Raising a lower bound a few operators at a time: the out-of-plane π and unpaired electrons of the carbon dioxide anion with its C–O3 bond stretched to 2.25 Å

The carbon dioxide anion (CO₂⁻, SMILES O=[C][O-], with its heavy atoms numbered from the left), with its C–O3 bond stretched from 1.25 to 2.25 Å. It lies in the xy plane. Bond lengths in Å: O1–C 1.25. We keep 5 electrons in 4 localized ROHF/6-31G orbitals of the doublet, and freeze the other 18. Filled in the mean field: 1 = πz(O1–C), 2 = pz(O3). Half filled: 3 = p(O3). Empty: 4 = πz*(O1–C).

Let a_p and b_p remove an up and a down electron from orbital p, and E_pq = a_p†a_q + b_p†b_q. Then H = Σ h_pq E_pq + ½ Σ (pq|rs) (E_pq E_rs − δ_qr E_ps) is defined by these rounded integrals, with h_pq = h_qp and (pq|rs) = (qp|rs) = (rs|pq). Any others are set to zero. That can drop small repulsion integrals, apart from their mean field, which we add to h. With that and the rounding, this H is only a model of the active space. Energies are in millihartree.
h11 = −1512, h22 = −1854, h33 = −1879, h44 = −1123, h12 = 3, h14 = −42, h24 = −65
(11|11) = 625, (11|22) = 174, (11|33) = 175, (11|44) = 482, (22|22) = 730, (22|33) = 672, (22|44) = 221, (33|33) = 762, (33|44) = 223, (44|44) = 557
(14|14) = 130, (23|23) = 37, (24|24) = 9
(11|12) = −7, (11|14) = 123, (11|24) = −24, (22|12) = −5, (22|14) = −27, (22|24) = 57, (33|12) = −4, (33|14) = −27, (33|24) = 50, (44|12) = 5, (44|14) = −36, (44|24) = −27
(12|14) = −9, (14|24) = 2, (23|34) = 4

E₀ is the lowest energy of this finite-basis H for 5 electrons with total spin 1/2. ⟨H⟩ is linear in the moments γ_pq = ⟨E_pq⟩ and Γ(pq|rs) = ⟨E_pq E_rs⟩ − δ_qr γ_ps, the spin-free one- and two-electron reduced density matrices (RDMs). As H is real, we can take the state to be real, with γ_pq = γ_qp and Γ(pq|rs) = Γ(rs|pq) = Γ(qp|sr). Minimizing ⟨H⟩ over all values of the moments that meet a chosen set of necessary conditions is a semidefinite program, and gives a lower bound (the variational 2-RDM method, or bootstrap).

Our operators are the excitations E_pq, the triplet excitations M_pq = √6 b_p†a_q, the singlet pairs S_pq = b_q a_p + b_p a_q, the triplet pairs T_pq = √6 a_q a_p, the hole pairs S† and T†, and c_p = √2 a_p and c†. The square roots only clear fractions. Averaging a state over all directions of its spin leaves γ and Γ unchanged, so we always do so, for trial states too. Then γ and Γ determine the averages of our operators' products. Normal ordering gives
⟨E_pq†E_rs⟩ = δ_pr γ_qs + Γ(qp|rs)
⟨M_pq†M_rs⟩ = 3δ_pr γ_qs − Γ(qp|rs) − 2Γ(qs|rp)
⟨S_pq†S_rs⟩ = Γ(pr|qs) + Γ(ps|qr)
⟨T_pq†T_rs⟩ = Γ(pr|qs) − Γ(ps|qr)
For holes, add 2δ_pq w_rs + 2δ_rs w_pq − δ_ps w_rq − δ_rq w_ps to each Γ(pq|rs), where w = δ − γ.

The N-representability conditions that we impose are:
- Sum rules, two for the number of electrons and one for the total spin: R = Σ γ_pp − 5, R_pq = Σ_r Γ(pq|rr) − 4γ_pq and V = Σ Γ(pq|qp) + 4 are zero.
- Box bounds: 0 ≤ γ_pp ≤ 2, 0 ≤ Γ(pp|qq) ≤ 4, and any other γ is within ±1 and Γ within ±2.
- ⟨A†A⟩ ≥ 0 for each single operator A above.
- The square O†O has ⟨O†O⟩ ≥ 0 for every real combination O of the operators in a chosen basis, so that their moment matrix ⟨A†B⟩ is positive semidefinite. It has a block for each type of operator, and the constant 1 counts as type E. Complete blocks give the P (S, T), Q (S†, T†) and G (E, M) conditions.

This H is small enough to diagonalize, so we do that first. To make a trial state, we take the main kets of the exact lowest state, and optimize and round their amplitudes. This trial state, which we don't normalize, gives an upper bound. In its kets, pq creates the singlet pair a_p†b_q† + a_q†b_p†, pp creates a_p†b_p†, and a lone p creates a_p†.
ψ = 50|11 22 3⟩ − 7|22 44 3⟩ − 2|14 22 3⟩
Its energy is U ≈ −4921.775, and its correlation energy, counted from its first ket, is 18.8. The orbitals hold 1.96, 2.00, 1.00 and 0.04 electrons. By the gap we mean U minus the lower bound, and by a gain or loss a rise or fall of the lower bound. We also solve with complete blocks beforehand, and use that bound and E₀ to judge our progress and decide when to stop.

We start with these operators in the basis:
Complete blocks: S, T
The bound is then −5594.

At each step we look for single operators or small groups that would rule out the current minimizer, and shortlist them, mainly by cheap estimates that use ψ. We try each candidate by solving again, and keep the one that raises the bound most per operator. Those that we show or work through are picked afterwards: the winner, and a sample that favours large gains and violations. Choices are made before rounding, and ties or very near ties are broken arbitrarily. Gains, losses and computed bounds follow from the rounded gaps, so a very small gain or loss shows as zero. Moments, matrix entries, weights and other diagnostics are each rounded from unrounded values, so they can disagree in the last digits, or show as zero when small. Numbers are computed in floating point unless they are called proved. Proved bounds are rounded outwards, and the windows between them come from the printed numbers, as do percentages. By the minimizer we mean the optimal moments, taken near their analytic centre if they aren't unique.

The dual solution is a certificate: it writes ⟨H⟩ as the bound plus nonnegative terms, such as weighted squares. A term's slack is its value in ψ, so the slacks add up to the gap and show where the bound, or ψ, falls short. In a tight certificate, an operator's square can therefore have a large weight only if the operator nearly annihilates ψ. A certificate's split into squares isn't unique, so squares that we quote in different places can come from different splits.

Step 1. The gap is 672. We try 22 candidates, and show 10.
Slack in each block or other part of the certificate, leaving out any that rounds to zero: single operators 110, S 297, T 265.
Terms with most slack, taking at most one from each block: the square of T12 + 0.76 T24 − 0.59 T14 with weight 25 has 159; the square of S14 + 0.61 S11 + 0.26 S44 − 0.08 S12 + … with weight 102 has 115; the square of S44† with weight 25 has 98.
(a) The minimizer has γ14 = 0.81 (−0.07 in ψ; coefficient −84 in ⟨H⟩, counting every term with this moment), Γ(11|11) = 0.80 (1.96 in ψ), Γ(11|14) = −0.45 (−0.08 in ψ; coefficient 246 in ⟨H⟩), γ11 = 1.40, γ44 = 1.10, Γ(11|44) = 1 and Γ(14|41) = −0.5. For O = S11† + S14†,
⟨O†O⟩ = [4 − 4γ11 + 2Γ(11|11)] + [2 − γ11 − γ44 + Γ(11|44) + Γ(14|41)] + 2[2Γ(11|14) − 2γ14] = 0.00 + 0.00 − 5.04 = −5.04, against 0.04 in ψ.
Adding S11† and S14† gains 329.
(b) The minimizer has Γ(14|22) = 1.92 (−0.13 in ψ; coefficient −54 in ⟨H⟩), γ22 = 1.46 (2.00 in ψ), Γ(22|44) = 1.65 (0.08 in ψ), Γ(11|22) = 2.27, Γ(12|21) = −0.64, Γ(12|24) = −0.29 and Γ(24|42) = −0.04. For O = M12 + 0.9 M42,
⟨O†O⟩ = [3γ22 − 2Γ(11|22) − Γ(12|21)] + 0.81[3γ22 − 2Γ(22|44) − Γ(24|42)] − 1.8[Γ(12|24) + 2Γ(14|22)] = 0.48 + 0.91 − 6.39 = −5.00, against 5.2 in ψ.
Adding M12 and M42 gains 42.
Gains from other candidates: E11, E22 and E41 → 134; M11 and M14 → 154; M12, M22 and M42 → 48; M22 and M24 → 14; S11†, S14† and S44† → 350; S14† and S24† → 48; S22† and S24† → 56; T12† and T14† → 114.
We keep S11† and S14†. The new certificate has S11† in the square of S11† + 0.8 S14†, with weight 87.

If a square averages to −v at the minimizer, forcing it up to zero should raise the bound by about kv²/2, where k is its stiffness. A new operator often gains more than that, since it allows other squares too. One extra solve gives the stiffness of every square: 1/k = gᵀ(∇²Φ)⁻¹g, where g is the gradient of that average with respect to the independent moments, and Φ = −μ Σ log det is the interior-point solver's barrier, summed over the blocks and scalar inequalities, at the central path's point with μ = gap/200. These estimates can be a poor guide, so we leave them out of a step's table, or its set of worked examples, if that has an estimate far above the gap.

Step 2. The gap is 343. We try 22 candidates, and show 10.
Slack by part: single operators 40, S 174, S† 4, T 125.
Terms with most slack: the square of S22 + 0.85 S24 + 0.38 S33 − 0.15 S12 + … with weight 24 has 98; the square of T14 − 0.81 T12 − 0.1 T24 with weight 19 has 74; the square of S44† with weight 8.9 has 35.
(a) The minimizer has Γ(12|24) = −1.91 (0.07 in ψ; coefficient 0 in ⟨H⟩) and γ14 = 0.46 (−0.07 in ψ; coefficient −84 in ⟨H⟩). For A = M21 and B = M24,
⟨A†A⟩ = 3γ11 − 2Γ(11|22) − Γ(12|21) = 0
⟨A†B⟩ = 3γ14 − Γ(12|24) − 2Γ(14|22) = 2.79, ⟨B†B⟩ = 3γ44 − 2Γ(22|44) − Γ(24|42) = 0.22
So O = A − B has ⟨O†O⟩ = −5.4, against 0 in ψ.
Adding M21 and M24 would give the enlarged matrix the lowest eigenvalue −2.7, whose eigenvector's square has stiffness 3.7, which suggests a gain of 13. They gain 5.
(b) The minimizer has γ44 = 1.09 (0.04 in ψ) and Γ(11|24) = 1.52 (0.00 in ψ; coefficient −48 in ⟨H⟩). For A = T12† and B = T14†,
⟨A†A⟩ = 6 − 3γ11 − 3γ22 + Γ(11|22) − Γ(12|21) = 0.22
⟨A†B⟩ = −3γ24 + Γ(11|24) − Γ(12|41) = 2.23, ⟨B†B⟩ = 6 − 3γ11 − 3γ44 + Γ(11|44) − Γ(14|41) = 0
So O = A − B has ⟨O†O⟩ = −4.2, against 0 in ψ.
Adding T12† and T14† would give eigenvalue −2.1 and stiffness 170, so we expect 375, except that a gain can't exceed the gap. They gain 114.
Gains from other candidates: E33 and E44 → 16; M12 and M14 → 30; M12, M21 and M22 → 14; M21 and M22 → 6; M22 and M24 → 14; S12† → 43; S22† → 15; S24† → 15.
We keep T12† and T14†. Since T12† puts an electron into the nearly full pz(O3), it nearly annihilates ψ, and its square averages to about 0 there. The new certificate has T12† in the square of T14† − 0.25 T12†, with weight 113.

Step 3. The gap is 229.2. We try 24 candidates, and show 8.
Slack by part: single operators 47, S 149, S† 5, T 28.
Terms with most slack: the square of S22 + 0.57 S24 + 0.51 S33 + 0.3 S14 + … with weight 17 has 72; the square of S44† with weight 11 has 42.
(a) The minimizer has Γ(12|41) = 1.16 (0.00 in ψ; coefficient −18 in ⟨H⟩) and γ44 = 1.13 (0.04 in ψ). For A = S14† and B = S12†,
⟨A†A⟩ = 2 − γ11 − γ44 + Γ(11|44) + Γ(14|41) = 0
⟨A†B⟩ = −γ24 + Γ(11|24) + Γ(12|41) = 1.43, ⟨B†B⟩ = 2 − γ11 − γ22 + Γ(11|22) + Γ(12|21) = 1.18
So O = A − 0.7B has ⟨O†O⟩ = −1.4, against 0.01 in ψ.
Adding S12† would give eigenvalue −1.5 and stiffness 15, so we expect 17. It gains 75.7.
(b) The minimizer has Γ(33|44) = 1.59 (0.04 in ψ), γ33 = 1.09, γ44 = 1.13, Γ(33|33) = 0.18 and Γ(44|44) = 0.25. For O = E33 − E44,
⟨O†O⟩ = [γ33 + Γ(33|33)] + [γ44 + Γ(44|44)] − 2Γ(33|44) = 1.27 + 1.38 − 3.18 = −0.53, against 1.0 in ψ.
Adding E33 and E44 would give eigenvalue −0.27 and stiffness 140, so we expect 5.1. They gain 9.5.
(c) The minimizer has Γ(12|22) = 0.84 (0.00 in ψ; coefficient −10 in ⟨H⟩) and Γ(12|24) = −1.47 (0.07 in ψ; coefficient 0 in ⟨H⟩). For A = M21, B = M22 and C = M14,
⟨A†A⟩ = 3γ11 − 2Γ(11|22) − Γ(12|21) = 0
⟨A†B⟩ = 3γ12 − 3Γ(12|22) = −2.43, ⟨B†B⟩ = 3γ22 − 3Γ(22|22) = 1.77
⟨A†C⟩ = −3Γ(12|14) = 2.39, ⟨B†C⟩ = −2Γ(12|24) − Γ(14|22) = 3.14, ⟨C†C⟩ = 3γ44 − 2Γ(11|44) − Γ(14|41) = 1.88
So O = A + 0.9B − 0.8C has ⟨O†O⟩ = −10, against 0.1 in ψ.
Adding M14, M21 and M22 would give eigenvalue −4.1 and stiffness 2.7, so we expect 23. They gain 19.8.
Gains from other candidates: M11 and M24 → 20.2; M12 and M14 → 17.9; S22† → 19.3; S24† → 21.5; T24† → 0.5.
We keep S12†, which puts a singlet pair into πz(O1–C) and pz(O3). Since S12† puts an electron into the nearly full pz(O3), it nearly annihilates ψ, and its square averages to about 0 there. The new certificate has S12† in the square of S14† + 0.16 S11† − 0.16 S12†, with weight 271.

Step 4. The gap is 153.5. We try 22 candidates, and show 7.
The off-diagonal moments that lower the minimizer's energy most, relative to ψ, are Γ(22|24) = −0.76 (0.00 in ψ; coefficient 114 in ⟨H⟩), Γ(14|41) = −0.47 (0.00 in ψ; coefficient 130 in ⟨H⟩), Γ(14|33) = 1.06 (−0.07 in ψ; coefficient −54 in ⟨H⟩) and γ24 = 0.34 (0.00 in ψ; coefficient −130 in ⟨H⟩).
The minimizer has Γ(14|22) = −1.29 (−0.13 in ψ; coefficient −54 in ⟨H⟩) and Γ(22|44) = 1.69 (0.08 in ψ). For A = M21, B = M24 and C = M14,
⟨A†A⟩ = 3γ11 − 2Γ(11|22) − Γ(12|21) = 0
⟨A†B⟩ = 3γ14 − Γ(12|24) − 2Γ(14|22) = 2.68, ⟨B†B⟩ = 3γ44 − 2Γ(22|44) − Γ(24|42) = 0
⟨A†C⟩ = −3Γ(12|14) = 2.25, ⟨B†C⟩ = −2Γ(12|44) − Γ(14|42) = 0.29, ⟨C†C⟩ = 3γ44 − 2Γ(11|44) − Γ(14|41) = 1.98
So O = A − 0.8B − 0.4C has ⟨O†O⟩ = −5.6, against 0.02 in ψ.
Adding M14, M21 and M24 would give eigenvalue −3.1 and stiffness 3.7, so we expect 18. They gain 13.9.
Other candidates:
add | lowest eigenvector of the enlarged matrix | eigenvalue −v | eigenvector's square in ψ | k | kv²/2 | gain
M12, M41 | 0.9 M12 − 0.5 M41 | −1.3 | 1.7 | 24 | 20 | 6.1
M21, M22, M24 | 0.7 M24 − 0.5 M21 − 0.4 M22 | −4.1 | 0 | 3.9 | 33 | 18.3
S22† | 0.7 S22† − 0.7 S11† − 0.2 S14† − 0.1 S12† | −1.2 | 0.03 | 22 | 16 | 9.5
S24† | 0.7 S11† + 0.6 S24† + 0.3 S12† + 0.2 S14† | −1.4 | 0.03 | 43 | 42 | 25.6
S44† | 0.7 S44† + 0.6 S11† + 0.3 S12† − 0.2 S14† | −1.2 | 1.6 | 35 | 25 | 41.1
T24† | 0.7 T24† + 0.7 T14† − 0.2 T12† | −2.5 | 0 | 7.1 | 22 | 16.5
We keep S44†, which puts a singlet pair into πz*(O1–C).

Step 5. The gap is 112.4. We try 22 candidates, and show 10.
Slack by part: S 63, S† 23, T 26.
Terms with most slack: the square of S22 + 0.73 S33 − 0.26 S12 + 0.22 S24 + … with weight 12 has 51; the square of S44† + 0.8 S11† + 0.46 S12† + 0.18 S14† with weight 7.5 has 24.
(a) The minimizer has γ44 = 0.99 (0.04 in ψ) and γ12 = 0.49 (0.00 in ψ; coefficient 6 in ⟨H⟩). For A = T14† and B = T24†,
⟨A†A⟩ = 6 − 3γ11 − 3γ44 + Γ(11|44) − Γ(14|41) = 0.02
⟨A†B⟩ = −3γ12 + Γ(12|44) − Γ(14|42) = −2.07, ⟨B†B⟩ = 6 − 3γ22 − 3γ44 + Γ(22|44) − Γ(24|42) = 0
So O = A + B has ⟨O†O⟩ = −4.1, against 0 in ψ.
Adding T24† would give eigenvalue −2.2 and stiffness 8.3, so we expect 20. It gains 11.9.
(b) The minimizer has Γ(22|22) = 0.76 (2.00 in ψ), Γ(22|24) = −0.65 (0.00 in ψ; coefficient 114 in ⟨H⟩), γ22 = 1.38, γ24 = 0.24, γ44 = 0.99, Γ(22|44) = 1.36 and Γ(24|42) = 0.25. For O = S22† + 0.7 S24†,
⟨O†O⟩ = [4 − 4γ22 + 2Γ(22|22)] + 0.49[2 − γ22 − γ44 + Γ(22|44) + Γ(24|42)] + 1.4[2Γ(22|24) − 2γ24] = 0.00 + 0.61 − 2.49 = −1.88, against 0 in ψ.
Adding S22† and S24† would give eigenvalue −1.7 and stiffness 11, so we expect 16. They gain 21.3, and separately they gain 9.2 and 3.9.
Gains from other candidates: E12, E33 and E44 → 16.0; E13 and E43 → 4.9; E31, E32 and E34 → 6.5; M12 and M22 → 3.0; M12, M22 and M42 → 6.9; M21, M22 and M24 → 8.8; M22 and M24 → 7.8; M22, M24 and M33 → 13.1.
We keep T24†, which puts a triplet pair into pz(O3) and πz*(O1–C). The new certificate has T24† in the square of T24† + T14† − 0.06 T12†, with weight 4.9, and its cross terms with T24† supply 10 of the coefficient 10 of Γ(12|44) in ⟨H⟩.

Step 6. The gap is 100.5. We try 22 candidates, and show 13.
(a) The minimizer has Γ(22|22) = 0.67 (2.00 in ψ) and Γ(22|24) = −0.71 (0.00 in ψ; coefficient 114 in ⟨H⟩). For A = S22† and B = S24†,
⟨A†A⟩ = 4 − 4γ22 + 2Γ(22|22) = 0
⟨A†B⟩ = −2γ24 + 2Γ(22|24) = −1.88, ⟨B†B⟩ = 2 − γ22 − γ44 + Γ(22|44) + Γ(24|42) = 1.32
So O = A + 0.7B has ⟨O†O⟩ = −2.0, against 0 in ψ.
Adding S22† and S24† would give eigenvalue −1.5 and stiffness 16, so we expect 18. They gain 27.4, and separately they gain 6.9 and 11.0.
(b) The minimizer has Γ(22|44) = 1.44 (0.08 in ψ) and Γ(22|24) = −0.71 (0.00 in ψ; coefficient 114 in ⟨H⟩). For A = M24, B = M22 and C = M33,
⟨A†A⟩ = 3γ44 − 2Γ(22|44) − Γ(24|42) = 0
⟨A†B⟩ = 3γ24 − 3Γ(22|24) = 2.82, ⟨B†B⟩ = 3γ22 − 3Γ(22|22) = 1.99
⟨A†C⟩ = −2Γ(23|34) − Γ(24|33) = 1.86, ⟨B†C⟩ = −Γ(22|33) − 2Γ(23|32) = 0, ⟨C†C⟩ = 3γ33 − 3Γ(33|33) = 2.46
So O = A − 0.6B − 0.4C has ⟨O†O⟩ = −3.8, against 0.48 in ψ.
Adding M22, M24 and M33 would give eigenvalue −2.5 and stiffness 11, so we expect 34. They gain 14.1.
(c) The minimizer has Γ(22|22) = 0.67 (2.00 in ψ) and Γ(12|42) = 0.40 (0.00 in ψ; coefficient 0 in ⟨H⟩). For A = S14† and B = S22†,
⟨A†A⟩ = 2 − γ11 − γ44 + Γ(11|44) + Γ(14|41) = 0.03
⟨A†B⟩ = 2Γ(12|42) = 0.80, ⟨B†B⟩ = 4 − 4γ22 + 2Γ(22|22) = 0
So O = A − B has ⟨O†O⟩ = −1.6, against 0.01 in ψ.
Adding S22† would give eigenvalue −1.0 and stiffness 24, so we expect 12. It gains 6.9.
Gains from other candidates: E13, E23 and E43 → 4.5; E23, E34 and E43 → 5.6; E23 and E43 → 4.1; E33 and E44 → 4.5; M12 and M44 → 1.5; M22 and M24 → 8.8; M24 and M33 → 3.6; S24† → 11.0; T13†, T23† and T34† → 8.1; T23† and T34† → 8.1.
We keep S22† and S24†. The new certificate has S22† in the square of S22† − 0.09 S44† + 0.08 S24† + …, with weight 100, and its cross terms with S22† supply 31 of the coefficient 114 of Γ(22|24) in ⟨H⟩.

Step 7. The gap is 73.1. We try 22 candidates, and show 7.
Terms with most slack: the square of S44 + 0.75 S22 + 0.72 S33 − 0.22 S24 + … with weight 17 has 38; the square of S11† − 0.68 S22† + 0.59 S44† + 0.19 S12† + … with weight 28 has 22.
Off the diagonal, the energy is lowered most by Γ(14|41) = −0.49 (0.00 in ψ; coefficient 130 in ⟨H⟩), Γ(11|24) = 0.48 (0.00 in ψ; coefficient −48 in ⟨H⟩) and γ24 = 0.17 (0.00 in ψ; coefficient −130 in ⟨H⟩).
add | eigenvector | −v | in ψ | k | kv²/2 | gain
E11, E22, E44 | 0.8 E22 − 0.5 E44 − 0.4 E11 | −0.24 | 0.41 | 1000 | 29 | 16.3
E12, E21, E44 | 0.7 E12 − 0.5 E44 + 0.5 E21 | −0.21 | 0.042 | 4.1 | 0.1 | 0.3
M23, M34 | 0.9 M34 − 0.3 M23 | −0.28 | 0.056 | 7.4 | 0.3 | 0.4
M24, M33 | 0.9 M24 − 0.5 M33 | −0.78 | 0.61 | 12 | 3.7 | 2.1
M32, M34 | 0.9 M34 − 0.5 M32 | −0.84 | 0.69 | 8.8 | 3.1 | 1.9
S33† | 0.7 S33† + 0.6 S22† + 0.3 S12† + 0.2 S24† + … | −1.3 | 0.02 | 31 | 26 | 19.1
T13†, T23† | 0.8 T23† + 0.5 T13† | −0.58 | 0.018 | 1.6 | 0.3 | 0.3
We keep S33†, which puts a singlet pair into p(O3).

Step 8. The gap is 54.0. We try 22 candidates, and show 9.
Terms with most slack: the square of S11† + 0.87 S44† − 0.35 S22† + 0.3 S33† + … with weight 16 has 33; the square of S44 − 0.35 S24 + 0.06 S22 − 0.05 S14 + … with weight 98 has 7.
(a) The minimizer has Γ(22|44) = 1.63 (0.08 in ψ), Γ(12|44) = 0.93 (0.00 in ψ; coefficient 10 in ⟨H⟩), γ44 = 1.03, Γ(11|44) = 0.99, Γ(14|41) = −0.49, Γ(14|42) = −0.51 and Γ(24|42) = −0.17. For O = M24 + 0.6 M14,
⟨O†O⟩ = [3γ44 − 2Γ(22|44) − Γ(24|42)] + 0.36[3γ44 − 2Γ(11|44) − Γ(14|41)] − 1.2[2Γ(12|44) + Γ(14|42)] = 0.00 + 0.58 − 1.62 = −1.04, against 0.04 in ψ.
Adding M14 and M24 would give eigenvalue −0.77 and stiffness 3.6, so we expect 1.1. They gain 1.5.
(b) The minimizer has Γ(22|33) = 1.03 (2.00 in ψ) and Γ(23|34) = −0.75 (0.00 in ψ; coefficient 8 in ⟨H⟩). For A = S23† and B = S34†,
⟨A†A⟩ = 2 − γ22 − γ33 + Γ(22|33) + Γ(23|32) = 0
⟨A†B⟩ = −γ24 + Γ(23|34) + Γ(24|33) = −1.06, ⟨B†B⟩ = 2 − γ33 − γ44 + Γ(33|44) + Γ(34|43) = 1.56
So O = A + 0.5B has ⟨O†O⟩ = −0.67, against 0.24 in ψ.
Adding S23† and S34† would give eigenvalue −0.54 and stiffness 100, so we expect 15. They gain 7.9, though neither helps alone.
Gains from other candidates: E33 and E44 → 1.7; M14, M24 and M33 → 2.1; M21 and M24 → 0.1; M24 and M33 → 1.7; M24 and M44 → 0.4; S13†, S23† and S34† → 7.9; T13† and T23† → 1.1.
We keep S23† and S34†. The new certificate has S34† in the square of S23† + 0.021 S34†, with weight 189, and its cross terms with S34† supply all of the coefficient 8 of Γ(23|34) in ⟨H⟩.

Step 9. The gap is 46.1. We try 22 candidates, and show 12.
Slack by part: S 8.6, S† 37.3, T 0.2.
(a) The minimizer has Γ(11|11) = 0.93 (1.96 in ψ), Γ(22|33) = 1.04 (2.00 in ψ), γ11 = 1.46 (1.96 in ψ), γ22 = 1.52, γ33 = 1, Γ(11|22) = 2.44, Γ(11|33) = 1.51, Γ(22|22) = 1.04 and Γ(33|33) = 0.00. For O = E11 − 0.7 E33 − 0.6 E22,
⟨O†O⟩ = [γ11 + Γ(11|11)] + 0.49[γ33 + Γ(33|33)] + 0.36[γ22 + Γ(22|22)] − 1.4Γ(11|33) − 1.2Γ(11|22) + 0.84Γ(22|33) = 2.39 + 0.49 + 0.92 − 2.11 − 2.93 + 0.87 = −0.37, against 0.081 in ψ.
Adding E11, E22 and E33 would give eigenvalue −0.20 and stiffness 1200, so we expect 24. They gain 22.4.
(b) The minimizer has Γ(22|44) = 1.56 (0.08 in ψ) and γ11 = 1.46 (1.96 in ψ). For A = M21 and B = M24,
⟨A†A⟩ = 3γ11 − 2Γ(11|22) − Γ(12|21) = 0.01
⟨A†B⟩ = 3γ14 − Γ(12|24) − 2Γ(14|22) = 1.44, ⟨B†B⟩ = 3γ44 − 2Γ(22|44) − Γ(24|42) = 0
So O = A − B has ⟨O†O⟩ = −2.9, against 0 in ψ.
Adding M21 and M24 would give eigenvalue −1.4 and stiffness 1.1, so we expect 1.1. They gain 0.5.
(c) The minimizer has Γ(22|33) = 1.04 (2.00 in ψ) and Γ(23|32) = −0.52 (−1.00 in ψ; coefficient 37 in ⟨H⟩). For A = T23† and B = T34†,
⟨A†A⟩ = 6 − 3γ22 − 3γ33 + Γ(22|33) − Γ(23|32) = 0
⟨A†B⟩ = 3γ24 + Γ(23|34) − Γ(24|33) = 0.78, ⟨B†B⟩ = 6 − 3γ33 − 3γ44 + Γ(33|44) − Γ(34|43) = 1.88
So O = A − 0.4B has ⟨O†O⟩ = −0.32, against 0.47 in ψ.
Adding T23† and T34† would give eigenvalue −0.28 and stiffness 39, so we expect 1.5. They gain 5.2, though neither helps alone.
Gains from other candidates: E13 and E43 → 0.0; E21, E33 and E44 → 3.2; M11 and M21 → 0.8; M11, M21 and M24 → 0.9; M14, M21 and M24 → 1.9; M21 and M41 → 0.0; M24 and M44 → 0.2; S13† → 0.0; T13† and T23† → 0.9.
We keep E11, E22 and E33. To see why E11 and E22 go together, note that E11|11 22 3⟩ = E22|11 22 3⟩. So this ket of ψ is annihilated by E11 − E22. Its square averages to 0.080 in ψ, against 3.9 for E11 alone. The new certificate has E22 in the square of E11 − 0.64 E22 − 0.61 E33, with weight 79.

Step 10. The gap is 23.70. We try 22 candidates, and show 9.
Slack by part: E 6.4, S 0.7, S† 16.5, T 0.1.
Terms with most slack: the square of S11† + 0.49 S44† + 0.3 S12† + 0.25 S22† + … with weight 35 has 16; the square of E11 − 0.64 E22 − 0.61 E33 with weight 79 has 6.
(a) The minimizer has Γ(22|33) = 1.32 (2.00 in ψ), γ11 = 1.51 (1.96 in ψ), Γ(22|22) = 1.21 (2.00 in ψ), γ22 = 1.60, γ33 = 1.057, Γ(11|11) = 1.14, Γ(11|22) = 2.62, Γ(11|33) = 1.57 and Γ(33|33) = 0.11. For O = E33 + 0.9 E22 − 0.7 E11 − 1.2,
⟨O†O⟩ = [γ33 + Γ(33|33)] + 0.81[γ22 + Γ(22|22)] + 0.49[γ11 + Γ(11|11)] + 1.44 + 1.8Γ(22|33) − 1.4Γ(11|33) − 2.4γ33 − 1.26Γ(11|22) − 2.16γ22 + 1.68γ11 = 6.18 (diagonal) − 6.58 (cross terms) = −0.40, against 0.091 in ψ.
Adding the constant would give eigenvalue −0.11 and stiffness 6500, so we expect 39, except that a gain can't exceed the gap. It gains 22.04.
(b) The minimizer has Γ(12|44) = 0.85 (0.00 in ψ; coefficient 10 in ⟨H⟩), γ44 = 0.83, Γ(12|12) = 0.02, Γ(12|21) = −0.72 and Γ(44|44) = 0.11. For O = E44 − 0.8 E21 − 0.7 E12,
⟨O†O⟩ = [γ44 + Γ(44|44)] + 0.64[γ11 + Γ(12|21)] + 0.49[γ22 + Γ(12|21)] − 3Γ(12|44) + 1.12Γ(12|12) = 0.94 + 0.51 + 0.43 − 2.55 + 0.02 = −0.65, against 0.10 in ψ.
Adding E12, E21 and E44 would give eigenvalue −0.85 and stiffness 6.9, so we expect 2.5. They gain 22.06, and separately they gain 0.78, 1.77 and 22.04.
Gains from other candidates: E21 → 1.77; E42 → 0.68; E44 → 22.04; M14 and M24 → 1.21; M14, M24 and M44 → 1.50; S13† → 0.00; T13† and T23† → 0.29.
We keep the constant.

Step 11. The gap is 1.655. We try 17 candidates, and show 8.
Slack by part: single operators 0.12, E 0.01, S 0.95, S† 0.47, T 0.11.
Terms with most slack: the square of S44 − 0.37 S24 + 0.15 S11 + 0.13 S14 + … with weight 94 has 0.61; the square of S23† + 0.06 S34† with weight 63 has 0.25.
(a) The minimizer has Γ(24|42) = 0.00 (−0.04 in ψ; coefficient 9 in ⟨H⟩) and γ22 = 1.96 (2.00 in ψ). For A = M44 and B = M22,
⟨A†A⟩ = 3γ44 − 3Γ(44|44) = 0.038
⟨A†B⟩ = −Γ(22|44) − 2Γ(24|42) = −0.081, ⟨B†B⟩ = 3γ22 − 3Γ(22|22) = 0.120
So O = A + 0.6B has ⟨O†O⟩ = −0.016, against 0.0094 in ψ.
Adding M22 and M44 would give eigenvalue −0.012 and stiffness 39, so we expect 0.003. They gain 0.001.
(b) The minimizer has γ33 = 1.04 (1.00 in ψ) and Γ(13|32) = 0.04 (0.00 in ψ; coefficient 0 in ⟨H⟩). For A = S13† and B = S23†,
⟨A†A⟩ = 2 − γ11 − γ33 + Γ(11|33) + Γ(13|31) = 0
⟨A†B⟩ = −γ12 + Γ(12|33) + Γ(13|32) = 0.031, ⟨B†B⟩ = 2 − γ22 − γ33 + Γ(22|33) + Γ(23|32) = 0.004
So O = A − 0.9B has ⟨O†O⟩ = −0.053, against 0.021 in ψ.
Adding S13† would give eigenvalue −0.037 and stiffness 0.026, so we expect less than 0.001. It gains 0.000. The new minimizer satisfies this square mainly by moving Γ(13|32) from 0.036 to 0.005.
(c) The minimizer has Γ(24|33) = −0.14 (0.00 in ψ; coefficient 100 in ⟨H⟩) and γ33 = 1.04 (1.00 in ψ). For A = E33, B = E22, C = E24 and D = 1,
⟨A†A⟩ = γ33 + Γ(33|33) = 1.110
⟨A†B⟩ = Γ(22|33) = 1.9898, ⟨B†B⟩ = γ22 + Γ(22|22) = 3.875
⟨A†C⟩ = Γ(24|33) = −0.1449, ⟨B†C⟩ = γ24 + Γ(22|24) = −0.253, ⟨C†C⟩ = γ44 + Γ(24|42) = 0.064
⟨A†D⟩ = γ33 = 1.0365, ⟨B†D⟩ = γ22 = 1.9574, ⟨C†D⟩ = γ24 = −0.1228, ⟨D†D⟩ = 1
So O = A + 0.82B + 0.6C − 2.6D has ⟨O†O⟩ = −0.014, against 0.0016 in ψ.
Adding E24 would give eigenvalue −0.0020 and stiffness 88000, so we expect 0.18. It gains 0.923.
Gains from other candidates: E21, E24 and E44 → 0.950; M24, M33 and M44 → 0.016; T13† and T23† → 0.000; T13†, T23† and T34† → 0.477; T23† and T34† → 0.477.
We keep E24, which moves an electron from πz*(O1–C) to pz(O3). The new certificate has E24 in the square of E33 + 0.91 E22 + 0.27 E24 − 2.84 + …, with weight 148, and its cross terms with E24 supply 79 of the coefficient 100 of Γ(24|33) in ⟨H⟩.

Step 12. The gap is 0.732. We try 22 candidates, and show 8.
add | eigenvector | −v | in ψ | k | kv²/2 | gain
E13, E23 | 0.7 E13 − 0.7 E23 | −0.018 | 0.011 | 0.011 | <0.001 | 0.000
M22, M24, M44 | 0.8 M44 + 0.5 M22 + 0.4 M24 | −0.031 | 0.0058 | 290 | 0.14 | 0.102
M22, M41, M44 | 0.8 M44 + 0.5 M22 + 0.03 M41 | −0.032 | <0.0001 | 290 | 0.15 | 0.136
M22, M44 | 0.8 M44 + 0.6 M22 | −0.026 | 0.0063 | 280 | 0.095 | 0.078
M24, M44 | 0.8 M24 + 0.6 M44 | −0.018 | 0.0035 | 650 | 0.11 | 0.061
S13† | 0.7 S13† − 0.7 S23† − 0.09 S34† | −0.038 | 0.014 | 0.011 | <0.001 | 0.001
T13†, T23†, T34† | 0.9 T23† + 0.4 T13† + 0.06 T34† | −0.028 | 0.017 | 0.017 | <0.001 | 0.173
T23†, T34† | T23† + 0.06 T34† | −0.0090 | 0.0090 | 2100 | 0.085 | 0.173
We keep T23† and T34†.

With 19 operators added, the bound is −4922.334 and the gap is 0.559. We stop here, because little is left to gain in this way.

To judge what completing one block would gain, we can add up kv²/2 over the negative eigenvectors that it would have at the last minimizer:
block | lowest eigenvalue | Σ kv²/2 | gain
E | −0.0084 | 0.012 | 0.045
M | −0.044 | 0.022 | 0.202
S† | −0.017 | <0.001 | 0.000
T† | −0.0074 | <0.001 | 0.000
Completing every block, which gives all of P, Q and G, would leave a gap of 0.349. Adding the T1 and T2 conditions as well, ⟨O†O + OO†⟩ ≥ 0 for every cubic O, would leave 0.164.

To see which of the first 11 choices still matter, we take each out of the final basis in turn:
operators | gain when added | loss if removed now
S11†, S14† | 329 | 289.5
T12†, T14† | 114 | 0.852
S12† | 75.7 | 9.67
S44† | 41.1 | 8.67
T24† | 11.9 | 0.533
S22†, S24† | 27.4 | 35.7
S33† | 19.1 | 33.4
S23†, S34† | 7.9 | 1.264
E11, E22, E33 | 22.4 | 40.3
1 | 22.04 | 16.51
E24 | 0.923 | 0.619

A cheaper search takes the candidate with the highest score per operator at each step, without trying the others. Let −v be the lowest eigenvalue that the candidate's block would have at the minimizer, and s the average in ψ of that eigenvector's square. To offset the factors √6, we divide the violations in blocks M, T and T† by 3 before comparing them. From the same start, each score picks up to 15 operators, and stops sooner if it finds no candidate that fits. These are its picks, and the gap after each:
By the violation v: S11† and S14† → 343; S22† → 328; S12† → 288.9; S44† → 253.9; S24† → 216.0; S33† → 201.3; E21, E33 and E44 → 175.4; E11 and E24 → 36.3; E22 → 2.362; S13† and S23† → 2.362.
By the relative violation v/(v + s): M21 and M24 → 668; M22 → 657; M44 → 646; M11 → 637; M14 → 480; M12 → 437; M33 → 432; E21 and E24 → 431; E44 → 425; E33 → 360; the constant → 341; E11 → 69.8; E14 → 51.2.
By their product v²/(v + s): S11† and S14† → 343; S22† → 328; S12† → 288.9; S24† → 244.7; S33† → 227.4; E21 and E24 → 225.9; E14, E33 and E44 → 169.1; E12 → 147.3; E11 → 58.4; E22 → 10.31; S44† → 2.220.
By the estimate kv²/2, capped at gap × v/(v + s): S11† and S14† → 343; T12† and T14† → 229.2; S24† → 207.7; M11 and M24 → 183.4; T24† → 171.5; E33 and E44 → 159.5; E11 → 126.3; the constant → 75.2; S12† → 54.9; S44† → 44.0; S22† → 37.3.
The search above left 23.70 after 15 operators.

For a proof in whole numbers, we take the conditions that we chose, and leave out operators or split blocks wherever that loses little. We then search for whole numbers near their sum-of-squares certificate for 400⟨H⟩, by lattice reduction and simulated annealing, having found nothing good enough for 40⟨H⟩ or 100⟨H⟩. Each Gram matrix Z below is given by its lower triangle. It is positive semidefinite, since in Gaussian elimination every pivot is positive, and so Σ Z_AB ⟨A†B⟩ ≥ 0.

1: 411517
E33: −141403 48615
E22: −135455 46530 44594
E24: −31790 10920 10466 2473
Pivots: 411517, 27, 0.09, 16

S44: 40880
S24: −9456 2222
S14: −1617 467 926
S11: 5901 −1359 −192 854
S22: 568 −131 −23 82 8
S12: 13 0 23 3 0 1
Pivots: 40880, 35, 613, 0.11, 0.10, 0.04

S14†: 103531
S11†: 30192 57482
S22†: 23 −82 21599
S33†: 0 0 3700 21082
S12†: −10791 −603 −200 0 1539
S44†: −183 7099 332 0 387 1057
S24†: 1733 −441 2130 800 0 −112 502
Pivots: 103531, 48677, 21599, 20448, 280, 0.04, 14

S23†: 35368
S34†: 1172 39
Pivots: 35368, 0.16

T14: 4975
T24: −291 20
T12: 99 −6 2
Pivots: 4975, 3.0, 0.02

T14†: 47452
T12†: −7267 1508
T24†: 1691 6 1006
Pivots: 47452, 395, 768

T23†: 20538
T34†: 428 9
Pivots: 20538, 0.08

Single squares, with |O|² = O†O: 541|M24|² + 30|S13†|²
Sum rules: −89495 R + 8343 R11 − 3200 R12 − 21600 R14 + 58207 R22 + 16672 R24 + 61627 R33 + 27525 R44 − 15 V
Subtract the averages of all these from 400⟨H⟩. For example, these coefficients of 400⟨H⟩ split as follows:
γ12: 2400 = −254 (S†) − 10146 (T†) + 12800 (sum rules)
γ14: −33600 = −120036 (S†) + 36 (T†) + 86400 (sum rules)
Γ(11|14): 98400 = −768 (S) + 120768 (S†) − 21600 (sum rules)
Γ(14|14): 52000 = 23604 (S) + 28396 (S†)
Γ(14|22): −21600 = 12 (T) − 12 (T†) − 21600 (sum rules)
Γ(14|33): −21600 = −21600 (sum rules)
Γ(14|41): 52000 = 926 (S) + 103531 (S†) − 4975 (T) − 47452 (T†) − 30 (sum rules)
Γ(14|44): −28800 = −6468 (S) − 732 (S†) − 21600 (sum rules)
Γ(23|32): 14800 = 35368 (S†) − 20538 (T†) − 30 (sum rules)
Γ(24|42): 3600 = 2473 (E) − 541 (single squares) + 2222 (S) + 502 (S†) − 20 (T) − 1006 (T†) − 30 (sum rules)
The remainder is −1968908 − 25γ11 + 48Γ(11|44) + 9Γ(33|33) + 16Γ(44|44), which by the box bounds is at least −1968958.
So E₀ ≥ −1968958/400. The computed bound was −4922.334, so this shorter proof gives up 0.061.

With the trial state, we have proved −4922.395 ≤ E₀ ≤ −4921.775, a window of 0.620, or 3.3% of ψ's correlation energy. Our earlier diagonalization gave E₀ ≈ −4921.938, so the lower bound is off by 0.457 and the upper by 0.163.